Three quarks of masses 1, 1 and 2 with a Coulomb strength of 1/4

In the 3D continuum (ħ = 1), with no exchange symmetry imposed, H = p₁²/2 + p₂²/2 + p₃²/4 + Σ (rᵢⱼ − 1/(4rᵢⱼ)). Bound the lowest energy E at zero total momentum.

Final and intermediate bounds are rounded outwards (lower ones down, upper ones up), with their coefficients rounded in the safe direction. Gaps come from the printed numbers.

1. Sharing the kinetic energy. Each of these momenta is conjugate to its pair's separation, and is squared using p₁ + p₂ + p₃ = 0:
k₁₂ = p₁/2 − p₂/2, k₁₂² = p₁²/2 + p₂²/2 − p₃²/4
k₁₃ = 0.6p₁ − 0.4p₃, k₁₃² = 0.6p₁² − 0.24p₂² + 0.4p₃²
k₂₃ = 0.6p₂ − 0.4p₃, k₂₃² = −0.24p₁² + 0.6p₂² + 0.4p₃²
The kinetic energy is at least 31k₁₂²/49 + 25k₁₃²/49 + 25k₂₃²/49, term by term:
p₁²: (1/2)(31/49) + 0.6·(25/49) − 0.24·(25/49) = 1/2
p₂²: (1/2)(31/49) − 0.24·(25/49) + 0.6·(25/49) = 1/2
p₃²: −(1/4)(31/49) + 0.4·(25/49) + 0.4·(25/49) = 1/4

2. The pairs. H is at least the sum of three pair Hamiltonians, each its ak² plus its potential. If φu > 0 and Q = r(h − ε)(φu)/φ ≥ 0, then h ≥ ε, by Barta's inequality. The polynomial u is the series solution of Q = 0, cut off and rounded down.
As 31/49 ≥ 1/1.59, pair 12 is at least h/1.59, with h = −∇² − 0.3975/r + 1.59r.
ε = 2.71, φ = exp(−2.3r): Q = −ru″ − (2 − 4.6r)u′ + (4.2025 − 8r + 1.59r²)u.
Then u = 1 + 2.101r + 1.749r² + 0.6852r³ gives Q ≥ 0.0005 + 0.0000525r + 0.0005725r² + 1.6839r³ − 2.7007r⁴ + 1.0894r⁵ ≥ 0, as 2.7007² ≤ 4·1.6839·1.0894.
As 25/49 ≥ 1/1.96, pairs 13 and 23 are each at least h/1.96, with h = −∇² − 0.49/r + 1.96r.
ε = 3.02, φ = exp(−2.5r): Q = −ru″ − (2 − 5r)u′ + (4.51 − 9.27r + 1.96r²)u.
Then u = 1 + 2.25r + 2.02r² + 0.867r³ gives Q ≥ 0.01 + 0.0075r + 0.0087r² + 2.599r³ − 4.078r⁴ + 1.699r⁵ ≥ 0, as 4.078² ≤ 4·2.599·1.699.
So E ≥ 2.71/1.59 + 3.02/1.96 + 3.02/1.96 ≥ 4.786.

3. A Gaussian. Take ψ = exp(−(2r₁₂² + 3r₁₃² + 3r₂₃²)/2), and read its coefficients as conductances, with Laplacian
L = [5, −2, −3; −2, 5, −3; −3, −3, 6].
With node 3 grounded, its inverse is [5, 2; 2, 5]/21.
The resistances Rᵢⱼ are 6 (12), 5 (13) and 5 (23), over 21. Each component of rᵢⱼ has the variance Rᵢⱼ/2, so ⟨r⟩ = 2√(R/π) and ⟨1/r⟩ = 2/√(πR), while ⟨pᵢ²⟩ = 3Lᵢᵢ/2. The kinetic energy is (3/4)(5 + 5 + 6/2) = 39/4, Σ⟨1/r⟩ = 2√(21/π)·(1/√6 + 1/√5 + 1/√5) ≥ 6.7359, and Σ⟨r⟩ = 2(√6 + √5 + √5)/√(21π) ≤ 1.7044.

4. The upper bound. Stretching that state by t gives ⟨H⟩ ≤ 39/(4t²) + 1.7044t − 1.6839/t. At t = 2.1, E ≤ 4.989.

Result: 4.786 ≤ E ≤ 4.989. The gap is 9.2% of the trial state's kinetic energy, (39/4)/2.1² ≈ 2.21. Exact pair levels, which guided each ε, would give 4.940, and a basis of Gaussians gives 4.957 (both uncertified).

Second case. With no exchange symmetry imposed, H = p₁²/2 + p₂²/2 + p₃²/4 + Σ (rᵢⱼ − 0.4/rᵢⱼ).

1. Sharing the kinetic energy. As in the last case.

2. The pairs.
As 31/49 ≥ 1/1.59, pair 12 is at least h/1.59, with h = −∇² − 0.636/r + 1.59r.
ε = 2.46, φ = exp(−2.4r): Q = −ru″ − (2 − 4.8r)u′ + (4.164 − 8.22r + 1.59r²)u.
Then u = 1 + 2.082r + 1.740r² + 0.7021r³ gives Q ≥ 0.003048r + 0.00012r² + 2.0413r³ − 3.0047r⁴ + 1.1163r⁵ ≥ 0, as 3.0047² ≤ 4·2.0413·1.1163.
As 25/49 ≥ 1/1.96, pairs 13 and 23 are each at least h/1.96, with h = −∇² − 0.784/r + 1.96r.
ε = 2.70, φ = exp(−2.6r): Q = −ru″ − (2 − 5.2r)u′ + (4.416 − 9.46r + 1.96r²)u.
Then u = 1 + 2.208r + 1.962r² + 0.8451r³ gives Q ≥ 0.000128r + 0.000112r² + 2.6826r³ − 4.1492r⁴ + 1.6563r⁵ ≥ 0, as 4.1492² ≤ 4·2.6826·1.6563.
So E ≥ 2.46/1.59 + 2.70/1.96 + 2.70/1.96 ≥ 4.302.

3. A Gaussian. As in the last case.

4. The upper bound. Stretching that state by t gives ⟨H⟩ ≤ 39/(4t²) + 1.7044t − 2.6943/t. At t = 2, E ≤ 4.500.

Result: 4.302 ≤ E ≤ 4.500. The gap is 8.1% of the trial state's kinetic energy, (39/4)/2² ≈ 2.44. Exact pair levels would give 4.426, and a basis of Gaussians gives 4.450 (both uncertified).